Lehmann's and Ritz's bounds from two functions for a hindered plane rotor

(a) A plane rotor has H = −d²/dθ² + V with V = (1/5) cos θ − (1/5) cos 2θ, on 2π-periodic functions and in units of its rotational constant. E₀ < E₁ < … are its levels among states odd in θ. Enclose E₀ and E₁ with 2 × 2 matrices.
(b) As in (a), with V = (1/2) cos θ − (1/5) cos 2θ.

Bounds, including those on roots, are rounded outwards (lower ones down, upper ones up). Percentage gaps come from the rounded numbers as printed.

(a) Writing ψ = f(θ) sin θ turns H into −∇² + V on f, where ∇²f = f″ + 2f′ cot θ, with weight sin²θ, and V gains the constant 1. With c = cos θ ∈ [−1, 1] and the constant 1 included, V = −2c²/5 + c/5 + 6/5.

Without V, level n is n(n + 2). Since
  V − 3/5 = −2c²/5 + c/5 + 3/5 = (c + 1)(3/5 − 2c/5) ≥ 0
min–max gives E₂ ≥ 8 + 3/5 = 43/5.

Put K = H − 43/5, and take χ₁ = 1 and χ₂ = c. Then Kχ₁ = −2c²/5 + c/5 − 37/5 and Kχ₂ = −2c³/5 + c²/5 − 22c/5. Averaging over the normalized measure, ⟨cⁿ⁺²⟩/⟨cⁿ⟩ = (n + 1)/(n + 4) and odd moments vanish, so ⟨c²⟩ = 1/4, ⟨c⁴⟩ = 1/8 and ⟨c⁶⟩ = 5/64. Then
  A₁₁ = (χ₁, Kχ₁) = ⟨−2c²/5 + c/5 − 37/5⟩ = −1/10 − 37/5 = −15/2
  A₁₂ = (χ₁, Kχ₂) = ⟨−2c³/5 + c²/5 − 22c/5⟩ = 1/20
  A₂₂ = (χ₂, Kχ₂) = ⟨−2c⁴/5 + c³/5 − 22c²/5⟩ = −1/20 − 11/10 = −23/20
  B₁₁ = (Kχ₁, Kχ₁) = ⟨4c⁴/25 − 4c³/25 + 149c²/25 − 74c/25 + 1369/25⟩ = 1/50 + 149/100 + 1369/25 = 5627/100
  B₁₂ = (Kχ₁, Kχ₂) = ⟨4c⁵/25 − 4c⁴/25 + 119c³/25 − 59c²/25 + 814c/25⟩ = −1/50 − 59/100 = −61/100
  B₂₂ = (Kχ₂, Kχ₂) = ⟨4c⁶/25 − 4c⁵/25 + 89c⁴/25 − 44c³/25 + 484c²/25⟩ = 1/80 + 89/200 + 121/25 = 2119/400
and the overlaps are S = [[1, 0], [0, 1/4]]. A is negative definite, with determinant 3449/400.

Write E = 43/5 − s. Ritz's det(A + sS) = 0 is 100s² − 1210s + 3449 = 0, with roots of at least 7.50344 and 4.59655. Lehmann's det(B + sA) = 0 is 344900s² − 4175230s + 11908729 = 0, with roots of at most 7.50488 and 4.60076. The latter is Ritz's method for 1/K on the vectors Kχ, and gives lower bounds on E₀ and E₁, since K has no third negative level.

So 1.09512 ≤ E₀ ≤ 1.09656 and 3.99924 ≤ E₁ ≤ 4.00345, gaps of 0.050% and 0.14% of the numerical spacing. The uncertified numerical values are 1.095202 and 4.000718.

(b) With c = cos θ ∈ [−1, 1] and the constant 1 included, V = −2c²/5 + c/2 + 6/5.

Without V, level n is n(n + 2). Since
  V − 3/10 = −2c²/5 + c/2 + 9/10 = (c + 1)(9/10 − 2c/5) ≥ 0
min–max gives E₂ ≥ 8 + 3/10.

Put K = H − 83/10, and take χ₁ = 1 and χ₂ = c. Then Kχ₁ = −2c²/5 + c/2 − 71/10 and Kχ₂ = −2c³/5 + c²/2 − 41c/10. Averaging over the normalized measure, ⟨cⁿ⁺²⟩/⟨cⁿ⟩ = (n + 1)/(n + 4) and odd moments vanish, so ⟨c²⟩ = 1/4, ⟨c⁴⟩ = 1/8 and ⟨c⁶⟩ = 5/64. Then
  A₁₁ = (χ₁, Kχ₁) = ⟨−2c²/5 + c/2 − 71/10⟩ = −1/10 − 71/10 = −36/5
  A₁₂ = (χ₁, Kχ₂) = ⟨−2c³/5 + c²/2 − 41c/10⟩ = 1/8
  A₂₂ = (χ₂, Kχ₂) = ⟨−2c⁴/5 + c³/2 − 41c²/10⟩ = −1/20 − 41/40 = −43/40
  B₁₁ = (Kχ₁, Kχ₁) = ⟨4c⁴/25 − 2c³/5 + 593c²/100 − 71c/10 + 5041/100⟩ = 1/50 + 593/400 + 5041/100 = 4153/80
  B₁₂ = (Kχ₁, Kχ₂) = ⟨4c⁵/25 − 2c⁴/5 + 473c³/100 − 28c²/5 + 2911c/100⟩ = −1/20 − 7/5 = −29/20
  B₂₂ = (Kχ₂, Kχ₂) = ⟨4c⁶/25 − 2c⁵/5 + 353c⁴/100 − 41c³/10 + 1681c²/100⟩ = 1/80 + 353/800 + 1681/400 = 149/32
and the overlaps are S = [[1, 0], [0, 1/4]]. A is negative definite, with determinant 12359/1600.

Write E = 83/10 − s. Ritz's det(A + sS) = 0 is 400s² − 4600s + 12359 = 0, with roots of at least 7.22139 and 4.2786. Lehmann's det(B + sA) = 0 is 98872s² − 1138796s + 3067073 = 0, with roots of at most 7.22344 and 4.29445.

So 1.07656 ≤ E₀ ≤ 1.07861 and 4.00555 ≤ E₁ ≤ 4.02140, gaps of 0.070% and 0.54% of the numerical spacing. The uncertified numerical values are 1.076745 and 4.008768.